Temple–Kato bounds from the top down for a quadratic-plus-quartic potential in two dimensions

(a) A particle in two dimensions has H = −∇² + V with V = r⁴/5 + r² (ħ²/2m = 1). E₀ < E₁ < … are its levels among radial states. Starting from a crude lower bound on E₂, enclose E₁ and then E₀.
(b) E₀ < E₁ < … are its levels with angular momentum ℓ = 1. The rest is as in (a).

Bounds are rounded outwards (lower ones down, upper ones up), and energy variances are rounded up. Gaps and percentages come from the rounded numbers as printed.

(a) Here ∇²ψ = ψ″ + ψ′/r, with weight r.

The harmonic potential V₀ = 9r²/4 has levels eₙ = (3/2)(4n + 2). Since
  V − V₀ + 2 = r⁴/5 − 5r²/4 + 2 = (1/5)(r² − 25/8)² + 3/64 ≥ 0
min–max gives E₂ ≥ 15 − 2 = 13.

Write η for a state's mean energy and σ² for its variance. For χ = (r² − 2/3)φ with φ = e^(−3r²/4), (H − 8)χ = (r⁶/5 − 83r⁴/60 + 11r²/6 − 2/3)φ. Averaging over the normalized φ², ⟨rⁿ⁺²⟩/⟨rⁿ⟩ = (n + 2)/3, so ⟨r²⟩ = 2/3, ⟨r⁴⟩ = 8/9, ⟨r⁶⟩ = 16/9, ⟨r⁸⟩ = 128/27, ⟨r¹⁰⟩ = 1280/81 and ⟨r¹²⟩ = 5120/81. Then
  ‖χ‖² = ⟨r⁴ − 4r²/3 + 4/9⟩ = 8/9 − 8/9 + 4/9 = 4/9
  (χ, (H − 8)χ) = ⟨r⁸/5 − 91r⁶/60 + 124r⁴/45 − 17r²/9 + 4/9⟩ = 128/135 − 364/135 + 992/405 − 34/27 + 4/9 = −46/405
  ‖(H − 8)χ‖² = ⟨r¹²/25 − 83r¹⁰/150 + 9529r⁸/3600 − 961r⁶/180 + 937r⁴/180 − 22r²/9 + 4/9⟩ = 1024/405 − 10624/1215 + 76232/6075 − 3844/405 + 1874/405 − 44/27 + 4/9 = 574/2025
so η₁ = 8 + (−46/405)/(4/9) = 697/90 and σ₁² = (574/2025)/(4/9) − (23/90)² = 4637/8100. As (H − E₁)(H − 13) ≥ 0, E₁ ≥ 697/90 − (4637/8100)/(13 − 697/90) = 18058/2365 > 7.6355.

Now E₁ ≥ 15/2 serves in Temple's inequality for the lowest level. For ψ = φ = e^(−2r²/3), (H − 8/3)ψ = (r⁴/5 − 7r²/9)φ. Averaging over the normalized φ², ⟨rⁿ⁺²⟩/⟨rⁿ⟩ = 3(n + 2)/8, so ⟨r²⟩ = 3/4, ⟨r⁴⟩ = 9/8, ⟨r⁶⟩ = 81/32 and ⟨r⁸⟩ = 243/32. Then
  (ψ, (H − 8/3)ψ) = ⟨r⁴/5 − 7r²/9⟩ = 9/40 − 7/12 = −43/120
  ‖(H − 8/3)ψ‖² = ⟨r⁸/25 − 14r⁶/45 + 49r⁴/81⟩ = 243/800 − 63/80 + 49/72 = 1417/7200
so η = 8/3 − 43/120 = 277/120 and σ² = 1417/7200 − (43/120)² = 197/2880. Thus E₀ ≥ 277/120 − (197/2880)/(15/2 − 277/120) = 85793/37380 > 2.2951.

Since E₀ ≤ 277/120, also (H − 277/120)(H − E₁) ≥ 0, and χ gives Kato's E₁ ≤ 697/90 + (4637/8100)/(697/90 − 277/120) < 7.8498.

So 2.2951 ≤ E₀ ≤ 2.3084, a gap of 0.58% of the zero-point energy. Numerically (uncertified) E₀ ≈ 2.30038. On the same scale the lower bound misses it by 0.23%, and the upper by 0.35%. The interval 7.6355 ≤ E₁ ≤ 7.8498, around the numerical 7.75328, is 3.9% of the numerical spacing. Note that η₁ ≈ 7.74444 lies below E₁, so it is no upper bound.

(b) Writing ψ = re^(iθ)f(r) makes f a radial function in 4 dimensions, with ∇²f = f″ + 3f′/r and weight r³.

The harmonic potential V₀ = 9r²/4 has levels eₙ = (3/2)(4n + 4). Since
  V − V₀ + 2 = r⁴/5 − 5r²/4 + 2 = (1/5)(r² − 25/8)² + 3/64 ≥ 0
min–max gives E₂ ≥ 18 − 2 = 16.

For χ = (r² − 3/2)φ with φ = e^(−3r²/4), (H − 11)χ = (r⁶/5 − 31r⁴/20 + 23r²/8 − 1/2)φ. Averaging over the normalized φ², ⟨rⁿ⁺²⟩/⟨rⁿ⟩ = (n + 4)/3, so ⟨r²⟩ = 4/3, ⟨r⁴⟩ = 8/3, ⟨r⁶⟩ = 64/9, ⟨r⁸⟩ = 640/27, ⟨r¹⁰⟩ = 2560/27 and ⟨r¹²⟩ = 35840/81. Then
  ‖χ‖² = ⟨r⁴ − 3r² + 9/4⟩ = 8/3 − 4 + 9/4 = 11/12
  (χ, (H − 11)χ) = ⟨r⁸/5 − 37r⁶/20 + 26r⁴/5 − 77r²/16 + 3/4⟩ = 128/27 − 592/45 + 208/15 − 77/12 + 3/4 = −29/135
  ‖(H − 11)χ‖² = ⟨r¹²/25 − 31r¹⁰/50 + 1421r⁸/400 − 729r⁶/80 + 3141r⁴/320 − 23r²/8 + 1/4⟩ = 7168/405 − 7936/135 + 11368/135 − 324/5 + 1047/40 − 23/6 + 1/4 = 2957/3240
so η₁ = 11 + (−29/135)/(11/12) = 5329/495 and σ₁² = (2957/3240)/(11/12) − (116/495)² < 0.941. As (H − E₁)(H − 16) ≥ 0, E₁ ≥ 5329/495 − 0.941/(16 − 5329/495) > 10.5858.

Now E₁ ≥ 21/2 serves in Temple's inequality for the lowest level. For f = φ = e^(−2r²/3), (H − 16/3)f = (r⁴/5 − 7r²/9)φ. Averaging over the normalized φ², ⟨rⁿ⁺²⟩/⟨rⁿ⟩ = 3(n + 4)/8, so ⟨r²⟩ = 3/2, ⟨r⁴⟩ = 27/8, ⟨r⁶⟩ = 81/8 and ⟨r⁸⟩ = 1215/32. Then
  (f, (H − 16/3)f) = ⟨r⁴/5 − 7r²/9⟩ = 27/40 − 7/6 = −59/120
  ‖(H − 16/3)f‖² = ⟨r⁸/25 − 14r⁶/45 + 49r⁴/81⟩ = 243/160 − 63/20 + 49/24 = 197/480
so η = 16/3 − 59/120 = 581/120 and σ² = 197/480 − (59/120)² < 0.169. Thus E₀ ≥ 581/120 − 0.169/(21/2 − 581/120) > 4.8117.

Since E₀ ≤ 581/120, also (H − 581/120)(H − E₁) ≥ 0, and χ gives Kato's E₁ ≤ 5329/495 + 0.941/(5329/495 − 581/120) < 10.9246.

So 4.8117 ≤ E₀ ≤ 4.8417, a gap of 0.62% of the height above the bottom of the well. Numerically (uncertified) E₀ ≈ 4.82868. On the same scale the lower bound misses it by 0.35%, and the upper by 0.27%. The interval 10.5858 ≤ E₁ ≤ 10.9246, around the numerical 10.79085, is 5.7% of the numerical spacing. Note that η₁ ≈ 10.76566 lies below E₁, so it is no upper bound.